Binary alloy on the compressed body-centred tetragonal lattice, with V₁, V₂, V₄ and V₅

The infinite compressed body-centred tetragonal lattice consists of the integer points (x, y, z) with all three coordinates even or all odd, with metric R² = 2x² + 2y² + z². Each site has an occupation n = 0 or 1, and H = Σ V nᵢnⱼ, counting each pair once, with couplings labelled by symmetry class. A solute atom has n = 1, and a host atom n = 0.

class | R² | example | pairs per site
1 | 4 | (0,0,0) to (0,0,2) | 1
2 | 5 | (0,0,0) to (1,1,1) | 4
4 | 12 | (0,0,0) to (2,0,2) | 4
5 | 13 | (0,0,0) to (1,1,3) | 4

Bound the least energy per site E₀ at each concentration θ from 0 to 1/2, for (V₁, V₂, V₄, V₅) = (20, 12, 9, −6), (20, 2, 5, 9), (6, 5, 3, 4), (4, −3, 1, 1), (10, 1, −4, 1) and (8, 1, 3, 2).

With spatial averages θ = ⟨n⟩ and P = ⟨nᵢnⱼ⟩, the energy per site is E = V₁P₁ + 4V₂P₂ + 4V₄P₄ + 4V₅P₅. An inequality that holds in every state of a small cluster can be averaged over all the cluster's symmetry images. That makes it a linear constraint on these moments in any configuration, periodic or not. Below, a, b, c, … are the values on a cluster's sites, in order, and brackets give the classes of their pairs. Coexisting domains of two structures attain the chord between their points (θ, E). Kanamori's method proves a chord to be E₀ by writing E minus the chord as a sum of nonnegative terms.

For (20, 12, 9, −6), E = 20P₁ + 48P₂ + 36P₄ − 24P₅. A search of periodic cells suggests these structures, with moments (θ, P₁, P₂, P₄, P₅):
I: the pure host; (0, 0, 0, 0, 0); E = 0
II: solute atoms only where z ≡ 0 mod 3 (3-site cell, space group I4/mmm); (1/3, 0, 0, 0, 1/3); E = −8
III: host atoms only where z ≡ 0 mod 3 (3-site cell, space group I4/mmm); (2/3, 1/3, 1/3, 1/3, 2/3); E = 56/3

On the pair a (0,0,0), b (1,1,3) [in class 5], L₁ = ⟨a(1−b)⟩ = θ − P₅ ≥ 0.
Chord I–II is exact, as E + 24θ = 24L₁ + 20P₁ + 48P₂ + 36P₄ ≥ 0.
On the triangle a (0,0,−2), b (2,0,0), c (1,1,1) [bc in class 2; ab in 4; ac in 5], the integer N = a+b−c has ⟨N⟩ = θ and ⟨N²⟩ = 3θ − 2P₂ + 2P₄ − 2P₅, so N(N−1) ≥ 0 gives L₂ = θ − P₂ + P₄ − P₅ ≥ 0.
On (0,0,−2), (0,0,0), (1,1,1) [ab in 1; bc in 2; ac in 5], (a+b−c)(a+b−c−1) ≥ 0 gives L₃ = θ + P₁ − P₂ − P₅ ≥ 0.
On (0,0,0), (1,1,1), (2,0,2) [ab, bc in 2; ac in 4], (a+b+c−1)(a+b+c−2) ≥ 0 gives L₄ = 1 − 3θ + 2P₂ + P₄ ≥ 0.
Chord II–III is exact, as E − (80θ − 104/3) = (8/3)L₁ + (4/3)L₂ + 20L₃ + (104/3)L₄ ≥ 0.

A linear program at fixed θ also bounds E₀, starting from the range that the one-site moment leaves each term alone (Fréchet's inequalities). At the θ of II these already give E₀ ≥ −8, which it attains. The L add nothing there.

For (20, 2, 5, 9), E = 20P₁ + 8P₂ + 20P₄ + 36P₅. The candidates are:
I: θ = 0, E = 0
IV: solute atoms only where z ≡ 0 mod 4 (4-site cell, space group P4/mmm); (1/4, 0, 0, 0, 0); E = 0
V: solute atoms only where z ≡ 0, 1 mod 5 (5-site cell, space group I4/mmm); (2/5, 0, 1/5, 0, 0); E = 8/5
VI: solute atoms only where z ≡ 0, 1, 2 mod 6 (6-site cell, space group P4/mmm); (1/2, 1/6, 1/3, 1/6, 0); E = 28/3

Chord I–IV is exact, as E = 20P₁ + 8P₂ + 20P₄ + 36P₅ ≥ 0.
On the tetrahedron a (1,−1,−1), b (0,0,0), c (1,1,1), d (2,0,2) [ab, bc, cd in 2; ac, bd in 4; ad in 5], N = a+b+c+d has ⟨N⟩ = 4θ and ⟨N²⟩ = 4θ + 6P₂ + 4P₄ + 2P₅, so (N−1)(N−2) ≥ 0 gives L₅ = 1 − 4θ + 3P₂ + 2P₄ + P₅ ≥ 0.
Chord IV–V is exact, as E − ((32/3)θ − 8/3) = (8/3)L₅ + 20P₁ + (44/3)P₄ + (100/3)P₅ ≥ 0.
On the sites of L₄, (a−b+c)(a−b+c−1) ≥ 0 gives L₆ = θ − 2P₂ + P₄ ≥ 0.
On the sites of L₂, (a+b+c−1)(a+b+c−2) ≥ 0 gives L₇ = 1 − 3θ + P₂ + P₄ + P₅ ≥ 0.
On the sites of L₃, (a+b+c−1)(a+b+c−2) ≥ 0 gives L₈ = 1 − 3θ + P₁ + P₂ + P₅ ≥ 0.
Chord V–VI is exact, as E − ((232/3)θ − 88/3) = (32/3)L₆ + (28/3)L₇ + 20L₈ + (20/3)P₅ ≥ 0.
The formation energies E − 84θ are −21 (IV), −32 (V) and −98/3 (VI).

For (6, 5, 3, 4), E = 6P₁ + 20P₂ + 12P₄ + 16P₅. The candidates are:
I: θ = 0, E = 0
IV: θ = 1/4, E = 0
V: θ = 2/5, E = 4
VII: solute atoms only where x ≡ 0 mod 2 (2-site cell, space group P4/mmm); (1/2, 1/2, 0, 1/2, 0); E = 9

Chord I–IV is exact, as E = 6P₁ + 20P₂ + 12P₄ + 16P₅ ≥ 0.
On the parallelogram a (1,1,−1), b (0,0,0), c (1,1,1), d (0,0,2) [ac, bd in 1; ab, bc, cd in 2; ad in 5], N = a+b+c+d has ⟨N⟩ = 4θ and ⟨N²⟩ = 4θ + 4P₁ + 6P₂ + 2P₅, so (N−1)(N−2) ≥ 0 gives L₉ = 1 − 4θ + 2P₁ + 3P₂ + P₅ ≥ 0.
Chord IV–V is exact, as E − ((80/3)θ − 20/3) = 6L₅ + (2/3)L₉ + (14/3)P₁ + (28/3)P₅ ≥ 0.
Chord V–VII is exact, as E − (50θ − 16) = 2L₅ + 8L₇ + 6L₈ ≥ 0.
The formation energies E − 54θ are −27/2 (IV), −88/5 (V) and −18 (VII).

For (4, −3, 1, 1), E = 4P₁ − 12P₂ + 4P₄ + 4P₅. The candidates are:
I: θ = 0, E = 0
V: θ = 2/5, E = −12/5
VI: θ = 1/2, E = −8/3

On (0,0,0), (1,1,1), (0,0,2) [ac in 1; ab, bc in 2], (a−b+c)(a−b+c−1) ≥ 0 gives L₁₀ = θ + P₁ − 2P₂ ≥ 0.
Chord I–V is exact, as E + 6θ = 4L₆ + 2L₁₀ + 2P₁ + 4P₅ ≥ 0.
Chord V–VI is exact, as E − (−(8/3)θ − 4/3) = (8/3)L₆ + (4/3)L₇ + 4L₁₀ + (8/3)P₅ ≥ 0.
The formation energies E are −12/5 (V) and −8/3 (VI). At θ = 1/2 the linear program's bound, with Fréchet's inequalities always kept, drops from −8/3 to −4 without L₆ and −4 without L₁₀. No other single L matters there.

For (10, 1, −4, 1), E = 10P₁ + 4P₂ − 16P₄ + 4P₅. The candidates are:
I: θ = 0, E = 0
VIII: solute atoms only where x + y + z ≡ 0 mod 4 (4-site cell, space group I4/mmm); (1/4, 0, 0, 1/4, 0); E = −4
IX: solute atoms only where x + y + z ≡ 0, 1 mod 4 (4-site cell, space group I4₁/amd); (1/2, 0, 1/4, 1/2, 1/4); E = −6

On (0,0,0), (2,0,2) [in class 4], L₁₁ = ⟨b(1−a)⟩ = θ − P₄ ≥ 0.
Chord I–VIII is exact, as E + 16θ = 16L₁₁ + 10P₁ + 4P₂ + 4P₅ ≥ 0.
On the sites of L₂, (a−b+c)(a−b+c−1) ≥ 0 gives L₁₂ = θ − P₂ − P₄ + P₅ ≥ 0.
Chord VIII–IX is exact, as E − (−8θ − 2) = 2L₉ + 14L₁₁ + 2L₁₂ + 6P₁ ≥ 0.
The formation energies E − 2θ are −9/2 (VIII) and −7 (IX).

For (8, 1, 3, 2), E = 8P₁ + 4P₂ + 12P₄ + 8P₅. The candidates are:
I: θ = 0, E = 0
IV: θ = 1/4, E = 0
V: θ = 2/5, E = 4/5
X: solute atoms only where z ≡ 0, 1 mod 4 (4-site cell, space group P4/nmm); (1/2, 0, 1/4, 0, 1/4); E = 3

Chord I–IV is exact, as E = 8P₁ + 4P₂ + 12P₄ + 8P₅ ≥ 0.
Chord IV–V is exact, as E − ((16/3)θ − 4/3) = (4/3)L₅ + 8P₁ + (28/3)P₄ + (20/3)P₅ ≥ 0.
Chord V–X is exact, as E − (22θ − 8) = 2L₆ + 8L₈ + 10P₄ ≥ 0.
The formation energies E − 32θ are −8 (IV), −12 (V) and −13 (X).

The searches whose results were kept took under 0.01 s, with candidate clusters and inequalities already listed.